Exactly solvable pieces for the spin-1 Heisenberg model on the square-hexagon-dodecagon lattice with the short diagonals of its dodecagons, J = (−2/3, 1/4, 1/4, −1)

Spins 1 sit on the infinite square-hexagon-dodecagon lattice with the short diagonals of its dodecagons. Its 2D cell has twelve sites (A1 to A12), and A9(1,0) is A9 shifted by (1,0) cells. Each cell's 30 bonds form four symmetry classes:
class 1, J₁ = −2/3: A1–A9(1,0), A2–A12(1,0), A3–A11(1,−1), A4–A10(0,1), A5–A6(−1,1), A7–A8(0,−1) (making dimers)
class 2, J₂ = 1/4: A1–A2, A3–A6, A4–A8, A5–A11, A7–A10, A9–A12 (making dimers)
class 3, J₃ = 1/4: A1–A3, A2–A8, A4–A11, A5–A12, A6–A7, A9–A10 (making dimers)
class 4, J₄ = −1: A1–A6, A1–A8, A2–A3, A2–A4, A3–A7, A4–A5, A5–A9, A6–A10, A7–A9, A8–A11, A10–A12, A11–A12 (short diagonals, making hexagons)
H = Σ J Sᵢ·Sⱼ counts each bond once, with ħ = 1. Bound the ground-state energy per site, e.

Decimal bounds are rounded outwards (lower ones down, upper ones up). Gaps and percentages come from the printed numbers.

Let cₖ be the mean of ⟨S·S⟩ over class k. The classes have 1/2, 1/2, 1/2 and 1 bonds per site, so e = −(1/3)c₁ + (1/8)c₂ + (1/8)c₃ − c₄. An operator inequality on a small piece, averaged over its symmetry copies, constrains c₁, c₂, c₃ and c₄ in any state. Minimizing e under such constraints gives a lower bound. A piece's sites are numbered as listed, and a sum of spins shares its letter with its quantum number.

Single bonds allow −2 ≤ c₁, c₂, c₃, c₄ ≤ 1, so e ≥ −11/6, with the optimum c = (1, −2, −2, 1).

Stars.
(a) On the two-arm star {A1, A2, A3}, K = S₂+S₃ and T = S₁+K give S₁·K = (1/2)T(T+1) − (1/2)K(K+1) − 1, with minimum −3 at (K, T) = (2, 1) (next −2 at (1, 0), then −1 at (1, 1) and (2, 2)). Its bonds 1–2 (class 2) and 1–3 (class 3) give c₂ + c₃ ≥ −3, which the last optimum's −4 violates.
By c₁ ≤ 1, c₄ ≤ 1 and (a), e = (1/3)(−c₁) + (−c₄) + (1/8)(c₂ + c₃) ≥ −1/3 − 1 − 3/8 = −41/24, now at c = (1, −1, −2, 1).

Simplices gain nothing, as c = (1, −1, −2, 1) still satisfies the one inequality kept for these pieces: c₂ + c₃ + c₄ ≥ −3, from equal weights on the triangle {A1, A3, A6}.

Complete multipartite pieces gain nothing, as c = (1, −1, −2, 1) still satisfies all 3 inequalities kept for these pieces, which aren't listed here.

Pieces with weighted inner bonds.
(b) On the triangle {A1, A2, A3}, K = S₂+S₃ and T = S₁+K give 2S₁·K + S₂·S₃ = T(T+1) − (1/2)K(K+1) − 4, with minimum −5 at (K, T) = (1, 0) and (2, 1) (next −3 at (1, 1), then −2 at (0, 1)). Its bonds 1–2 (class 2), 1–3 (class 3) and 2–3 (class 4), counted with their weights, give 2c₂ + 2c₃ + c₄ ≥ −5, which the last optimum's −5 just meets.
They gain nothing, as c = (1, −1, −2, 1) still satisfies all 108 inequalities kept for these pieces. The others aren't listed here.

Trial states give upper bounds.
Point the spins in a plane, with A1 at 0°, A2 at 180°, A3 at 165°, A4 at 165°, A5 at 180°, A6 at 345°, A7 at 180°, A8 at 345°, A9 at 165°, A10 at 0°, A11 at 0°, A12 at 345°, and turn them by 240° and 120° per cell along the two axes. Then c₁ = cos 45°, c₂ = cos 180°, c₃ = cos 165° and c₄ = cos 15°, so e ≤ −1.4473.
Put A2, A3, A4, A5, A7 and A9 down and A1, A6, A8, A10, A11 and A12 up, reversing with each step along the second axis. Then 2 of 6, 6 of 6, 6 of 6 and 0 of 12 bonds are antiparallel, so c = (1/3, −1, −1, 1) and e ≤ −49/36 < −1.3611.
On each antiparallel bond of class 2 or 3, with i up and j down, now apply exp(−2iθ SˣᵢSʸⱼ), and write s = sin θ, u = cos θ. These gates commute, and a partner of spin S shortens a site's mean spin by u^(2S). Summing 2S over a site's partners gives m = 4. With g = uᵐ⁻¹, a gated bond's ⟨S·S⟩ is multiplied by gᵢgⱼ + s(gᵢ + gⱼ), and any other's by u^(2S) for each partner that its ends don't share:
  c₁ = (1/3)u⁸
  c₂ = −u⁶ − 2su³
  c₃ = −u⁶ − 2su³
  c₄ = u⁴
At s = 0.08, c ≈ (0.3249, −1.1394, −1.1394, 0.9872) and e ≤ −1.3803.

Each row keeps the pieces above it, except in the last column. Gaps run from the exact fractions above to the −1.4473 of the coplanar state, relative to its magnitude.
pieces added | inequalities kept for these pieces (the strongest for each left side) | e ≥ | gap | e ≥ from these and single bonds
single bonds | 8 | −1.8334 | 27% | −1.8334
stars | 19 | −1.7084 | 18% | −1.7084
simplices | 1 | −1.7084 | 18% | −1.8334
complete multipartite pieces | 3 | −1.7084 | 18% | −1.8334
pieces with weighted inner bonds | 108 | −1.7084 | 18% | −1.7084
The last column also rests on:
  for pieces with weighted inner bonds, e = (1/3)(−c₁) + (17/16)(−c₄) + (1/16)(2c₂ + 2c₃ + c₄) ≥ −1/3 − 17/16 − 5/16 = −41/24
Of the inequalities kept in all rows together, 128 aren't printed above, as no bound in the table needs them.

So −1.7084 ≤ e ≤ −1.4473. The coplanar state, with c ≈ (0.7071, −1, −0.9659, 0.9659), leaves slack 0.2929 in c₁ ≤ 1, 0.0341 in c₄ ≤ 1 and 1.0341 in (a). Multiplied by 1/3, 1 and 1/8, that is 37%, 13% and 50% of the gap of 0.2611. With e ≤ −1.4473, single bonds and the lettered inequalities force c₁ ≥ 0.216; c₄ ≥ 0.754.